BC₃²²⁺ as a trapezoid, lowest π state: a lower bound from the local energy of a combination of Slater functions

An electron moves around these fixed nuclei, with positions (x, y, z) in bohr:
  1: charge 5 at (−0.68, 0.78, 0)
  2: charge 6 at (−0.68, −0.62, 0)
  3: charge 6 at (0.54, 1.48, 0)
  4: charge 6 at (0.54, −1.32, 0)
E is the lowest level that is odd in z. In atomic units, without the constant repulsion between the nuclei, H = −∇²/2 + V, where V is the sum over the nuclei of −(charge)/(distance from the nucleus). The lowest such state is χ = z times a positive function, as it has no nodes beyond those that its symmetry forces. Since ∇²χ = 0, ∇²(χf) = χΔf, where Δf = ∇²f + 2∇χ·∇f/χ.
A variational calculation with many Gaussians gives E ≈ −14.72 (computed). The task is to prove a lower bound without a basis set.

Terms that are alike share a coefficient, and are written as sums:
  Σ is over all the nuclei
  Σ_K is over the pair (1, 2), 1.4 apart
  Σ_M is over the pair (2, 4), 1.4 apart
  Σ_N is over the pair (3, 4), 2.8 apart
Inside a sum, a is the electron's distance from the first nucleus and b from the second. So |∇a| = 1 and Δa = 4/a, and c = ∇a·∇b is the cosine of the angle between the directions to the two nuclei. Also r² = x² + y² + z².

For a positive function P, which may have cusps but no kink across a surface, the local energy of φ = χP is
  W = Hφ/φ = V − ΔP/(2P).
For any state ψ of this symmetry, integration by parts gives ⟨ψ|H − W|ψ⟩ = ∫|∇ψ − ψ∇φ/φ|²/2 ≥ 0, so E ≥ inf W (Barta's inequality). If P is a linear combination of fixed functions, W ≥ a given bound is one linear constraint on the coefficients for each point, so the best bound comes from linear programs, and needs no integrals. Only a few constraints are active. Adding a multiple of f to P changes W at the rate ((V − W)f − Δf/2)/P. The sum of these rates, weighted by the active constraints' Lagrange multipliers, is the rate at which the best bound starts to change, so it gives the coefficient's sign. The exception is an f that outgrows P far away, as a negative coefficient would then make P negative. Limits are for ε → 0⁺. Where W diverges, the constraint is that its leading coefficient is not negative, and the rates are those of that coefficient. The rates use the printed coefficients. Multipliers and optimized values are only computed. The multipliers add up to 1, apart from those where W diverges, and negligible ones are left out. “Proved” means that P > 0 and W ≥ the bound were verified for all configurations by interval arithmetic on boxes, with 1/r as a coordinate far away, and with each pole bounded through its coefficient. Proved bounds are rounded down, and the gaps and their percentages come from the bounds and E as printed.

Far away, W tends to −k²/2 if P falls off as exp(−kr), so the bound can only approach E if k ≤ √(−2E) ≈ 5.43. Start with equal orbitals on all the nuclei, P = Σ(exp(−5a)). At a nucleus, W has a pole with coefficient 10/P minus the charge. For one nucleus of each kind:
  nucleus 1: P ≈ 1.002, coefficient 4.980
  nucleus 2: P ≈ 1.002, coefficient 3.980
  nucleus 3: P ≈ 1.001, coefficient 3.990
  nucleus 4: P ≈ 1.001, coefficient 3.990
No pole is negative, and E ≥ −22.2 is proved, which leaves a gap of 7.5 to the computed E. W is lowest at (0.3, 0.1, 0), 1.2 from nuclei 1 and 2, which is constraint (1).

Each new term comes from a scan of simple ones, with exponents and constants sized from the variational calculation. Every candidate in turn is added, with all the coefficients roughly optimized, and is set aside if that fails or makes them very large. One of the rest is picked by how close its bound comes to the computed E, with a penalty for a long formula. The other candidates shown are sampled afterwards, favouring those that gain, but leaving out any that beat it or nearly tie. Pairs of the candidates shown are tried too, though some may be skipped. A pair is kept only if it looks clearly better than those tried that include the term picked and have no tiny coefficient. These tries are reported only when they are adopted.

Round 1. About 130 candidates are tried for a term βf, including these:
  f = Σ_N(ab exp(−2.5a − 2.5b)), Δf = Σ_N((4a/b + 4b/a − 5a(3 + c) − 5b(3 + c) + 2c + 12.5ab(1 + c)) exp(−2.5a − 2.5b)). It outgrows P far away, so β ≥ 0.
  f = Σ_K(ab exp(−2.5a − 2.5b)), Δf = Σ_K((4a/b + 4b/a − 5a(3 + c) − 5b(3 + c) + 2c + 12.5ab(1 + c)) exp(−2.5a − 2.5b)). It outgrows P far away, so β ≥ 0.
  f = Σ_N(exp(−2.5a − 5b)), Δf = Σ_N((−10/a − 20/b + 31.25 + 25c) exp(−2.5a − 5b)).
  f = Σ_N(b exp(−5a)), Δf = Σ_N((4/b − 20b/a + 25b − 10c) exp(−5a)). It outgrows P far away, so β ≥ 0.
  f = Σ_M(exp(−5a)/(2 + b)), Δf = Σ_M((−20/(a(2 + b)) + 25/(2 + b) − 4/(b(2 + b)²) + 10c/(2 + b)² + 2/(2 + b)³) exp(−5a)).
  f = Σ_K(ab exp(−5a − 5b)), Δf = Σ_K((4a/b + 4b/a − 10a(3 + c) − 10b(3 + c) + 2c + 50ab(1 + c)) exp(−5a − 5b)).
  f = x² exp(−5√(0.5 + r²))/(0.5 + r²), Δf = (2/(0.5 + r²) − 45x²/((0.5 + r²)√(0.5 + r²)) − 18x²/(0.5 + r²)² + 25r²x²/(0.5 + r²)² + 25r²x²/((0.5 + r²)²√(0.5 + r²)) + 8r²x²/(0.5 + r²)³) exp(−5√(0.5 + r²)).
With all the coefficients optimized again:
  f | rate at (1) | best β | bound
  Σ_N(ab exp(−2.5a − 2.5b)) | 2.5 | 67 | −20.6
  Σ_K(ab exp(−2.5a − 2.5b)) | 3.8 | 20 | −20.3
  Σ_N(exp(−2.5a − 5b)) | 0.039 | 630 | −21.3
  Σ_N(b exp(−5a)) | −1.0 | no gain (meaning under about 1% of what is left to gain)
  Σ_M(exp(−5a)/(2 + b)) | −0.010 | no gain
  Σ_K(ab exp(−5a − 5b)) | −0.0052 | no gain
  x² exp(−5√(0.5 + r²))/(0.5 + r²) | 15 | 0.022 | −22.0
Keep Σ_K(ab exp(−2.5a − 2.5b)), so that P = Σ(exp(−5a)) + β Σ_K(ab exp(−2.5a − 2.5b)).
With β = 20, E ≥ −20.3 is proved, which leaves a gap of 5.6.

Round 2. About 130 candidates are tried for a term γf, including these:
  f = Σ_M((b² − a²) exp(−10b)), Δf = Σ_M((40a²/b − 80b − 100a² + 40ac + 100b²) exp(−10b)).
  f = z² exp(−5√(1 + r²))/(1 + r²), Δf = (6/(1 + r²) − 45z²/((1 + r²)√(1 + r²)) − 18z²/(1 + r²)² + 25r²z²/(1 + r²)² + 25r²z²/((1 + r²)²√(1 + r²)) + 8r²z²/(1 + r²)³) exp(−5√(1 + r²)).
  f = Σ_K((b² − a²) exp(−10b)), Δf = Σ_K((40a²/b − 80b − 100a² + 40ac + 100b²) exp(−10b)).
  f = Σ_N(b exp(−5a)).
  f = Σ_N(exp(−2.5a − 2.5b)), Δf = Σ_N((−10/a − 10/b + 12.5(1 + c)) exp(−2.5a − 2.5b)).
  f = Σ_N((a + b)² exp(−2.5a − 2.5b)), Δf = Σ_N((8(a + b)/a − 10(a + b)²/a + 8(a + b)/b − 10(a + b)²/b + 4(1 + c) − 20(1 + c)(a + b) + 12.5(1 + c)(a + b)²) exp(−2.5a − 2.5b)).
With all the coefficients optimized again:
  f | best γ | bound
  Σ_M((b² − a²) exp(−10b)) | no gain
  z² exp(−5√(1 + r²))/(1 + r²) | −23 | −19.9
  Σ_K((b² − a²) exp(−10b)) | no gain
  Σ_N(b exp(−5a)) | no gain
  Σ_N(exp(−2.5a − 2.5b)) | 310 | −19.6
  Σ_N((a + b)² exp(−2.5a − 2.5b)) | 28 | −19.3
Keep Σ_N((a + b)² exp(−2.5a − 2.5b)), so that P = Σ(exp(−5a)) + β Σ_K(ab exp(−2.5a − 2.5b)) + γ Σ_N((a + b)² exp(−2.5a − 2.5b)).
With γ = 30 and β = 2, E ≥ −19.4 is proved, which leaves a gap of 4.7.
At the optimum, the active constraints are:
  (1) (−0.19, −0.94, 0), 0.59 from nucleus 2: multiplier 0.991
  (2) (−0.5, 0, 0), 0.65 from nucleus 2: multiplier 0.009

Round 3. So far k = 5. Try other values in P = Σ(exp(−ka)) + β Σ_K(ab exp(−0.5ka − 0.5kb)) + γ Σ_N((a + b)² exp(−0.5ka − 0.5kb)), optimizing the coefficients for each:
  k = 3.9: −18.8
  k = 4.3: −19.0
  k = 4.7: −19.2
  k = 5: −19.4
  k = 5.4: −19.7
Keep k = 3.9, so that P = Σ(exp(−3.9a)) + β Σ_K(ab exp(−1.95a − 1.95b)) + γ Σ_N((a + b)² exp(−1.95a − 1.95b)).
With γ = 2 and β = 1, E ≥ −19 is proved, which leaves a gap of 4.3.

So far, P = Σ(exp(−3.9a)) + Σ_K(ab exp(−1.95a − 1.95b)) + 2 Σ_N((a + b)² exp(−1.95a − 1.95b))
gives E ≥ −19. The gap is 29% of the binding energy, −E.

The search went further. Those steps are left out, as each gained little or was not proved, but they did lead to a better bound. The best one proved is E ≥ −18.1, which leaves a gap of 3.4, and comes from
  P = Σ(exp(−3.9a)) + 4 Σ_K(ab exp(−1.95a − 1.95b)) + 0.6 Σ_M(exp(−3.9a)/(0.5 + b)) − 6z² exp(−3.9√(1 + r²))/(1 + r²).